Power iteration with two-sided bounds for the four-state quantum Potts model on an open chain of three sites

The bonds ⟨ij⟩ are 1–2, 2–3. Each site has one of four colours. A bond with equal colours has energy J, and each change of one site's colour has amplitude −h. Enclose the lowest eigenvalue E₀ for
  (a) J = −1; h = 2
  (b) J = 6; h = 1
  (c) J = −4; h = 1

Bounds are rounded outwards (lower ones down, upper ones up). Percentages come from the rounded numbers as printed.

(a) No off-diagonal element is positive, so by Perron–Frobenius some ground state is nonnegative and has every symmetry. Up to the site permutation (1 3), and renaming the colours, the amplitudes (with their weights) are ψ₁ on AAA (4), ψ₂ on AAB (24), ψ₃ on ABA (12), ψ₄ on ABC (24). The weight w counts the configurations that share an amplitude. H is symmetric for the squared norm Σ wψ², and ⟨H⟩ = Σ wψ(Hψ)/Σ wψ². On the amplitudes, H acts as
  (Hψ)₁ = −2ψ₁ − 12ψ₂ − 6ψ₃
  (Hψ)₂ = −2ψ₁ − 7ψ₂ − 2ψ₃ − 8ψ₄
  (Hψ)₃ = −2ψ₁ − 4ψ₂ − 4ψ₃ − 8ψ₄
  (Hψ)₄ = −8ψ₂ − 4ψ₃ − 6ψ₄

For any positive ψ, E₀ lies between the least and the greatest ratio Hψ/ψ (Collatz–Wielandt), taken entry by entry. A well-chosen constant minus H amplifies the ground state. Apply −1 − H repeatedly, removing common factors. Each row gives valid bounds, rounded outwards, with the first entry that sets each, and the best are kept:
ψ | Hψ | least ratio | greatest ratio
(1, 1, 1, 1) | (−20, −19, −18, −18) | −20.0000 (ψ₁) | −18.0000 (ψ₃)
(19, 18, 17, 17) | (−356, −334, −314, −314) | −18.7369 (ψ₁) | −18.4705 (ψ₃)
(337, 316, 297, 297) | (−6248, −5856, −5502, −5498) | −18.5401 (ψ₁) | −18.5117 (ψ₄)
The last ψ has ⟨H⟩ = −111633080/6026344 ≤ −18.5241.

Hence −18.5401 ≤ E₀ ≤ −18.5241, a gap of 0.097% of the trial energy's depth below the best unsymmetrized configuration (at −2). Numerically (uncertified) E₀ ≈ −18.5242, so the lower bound has over 99% of the slack.

(b) Now
  (Hψ)₁ = 12ψ₁ − 6ψ₂ − 3ψ₃
  (Hψ)₂ = −ψ₁ + 3ψ₂ − ψ₃ − 4ψ₄
  (Hψ)₃ = −ψ₁ − 2ψ₂ − 2ψ₃ − 4ψ₄
  (Hψ)₄ = −4ψ₂ − 2ψ₃ − 3ψ₄

Apply 9 − H repeatedly:
ψ | Hψ | least ratio | greatest ratio
(1, 1, 1, 1) | (3, −3, −9, −9) | −9.0000 (ψ₃) | 3.0000 (ψ₁)
(1, 2, 3, 3) | (−9, −10, −23, −23) | −9.0000 (ψ₁) | −5.0000 (ψ₂)
(9, 14, 25, 25) | (−51, −92, −187, −181) | −7.4800 (ψ₃) | −5.6666 (ψ₁)
(66, 109, 206, 203) | (−480, −757, −1508, −1457) | −7.3204 (ψ₃) | −6.9449 (ψ₂)
The last ψ has ⟨H⟩ = −12933312/1800816 ≤ −7.1819.

Hence −7.3204 ≤ E₀ ≤ −7.1819, a gap of 1.9% of the trial energy's depth below the best unsymmetrized configuration (at 0). Numerically E₀ ≈ −7.1835, so the lower bound has 99% of the slack.

(c) Now
  (Hψ)₁ = −8ψ₁ − 6ψ₂ − 3ψ₃
  (Hψ)₂ = −ψ₁ − 7ψ₂ − ψ₃ − 4ψ₄
  (Hψ)₃ = −ψ₁ − 2ψ₂ − 2ψ₃ − 4ψ₄
  (Hψ)₄ = −4ψ₂ − 2ψ₃ − 3ψ₄

Apply −4 − H repeatedly:
ψ | Hψ | least ratio | greatest ratio
(1, 1, 1, 1) | (−17, −13, −9, −9) | −17.0000 (ψ₁) | −9.0000 (ψ₃)
(13, 9, 5, 5) | (−173, −101, −61, −61) | −13.3077 (ψ₁) | −11.2222 (ψ₂)
(121, 65, 41, 41) | (−1481, −781, −497, −465) | −12.2397 (ψ₁) | −11.3414 (ψ₄)
(997, 521, 333, 301) | (−12101, −6181, −3909, −3653) | −12.1375 (ψ₁) | −11.7387 (ψ₃)
The last ψ has ⟨H⟩ = −167555648/13995712 ≤ −11.9719.

Hence −12.1375 ≤ E₀ ≤ −11.9719, a gap of 4.2% of the trial energy's depth below the best unsymmetrized configuration (at −8). Numerically E₀ ≈ −11.9743, so the lower bound has 99% of the slack.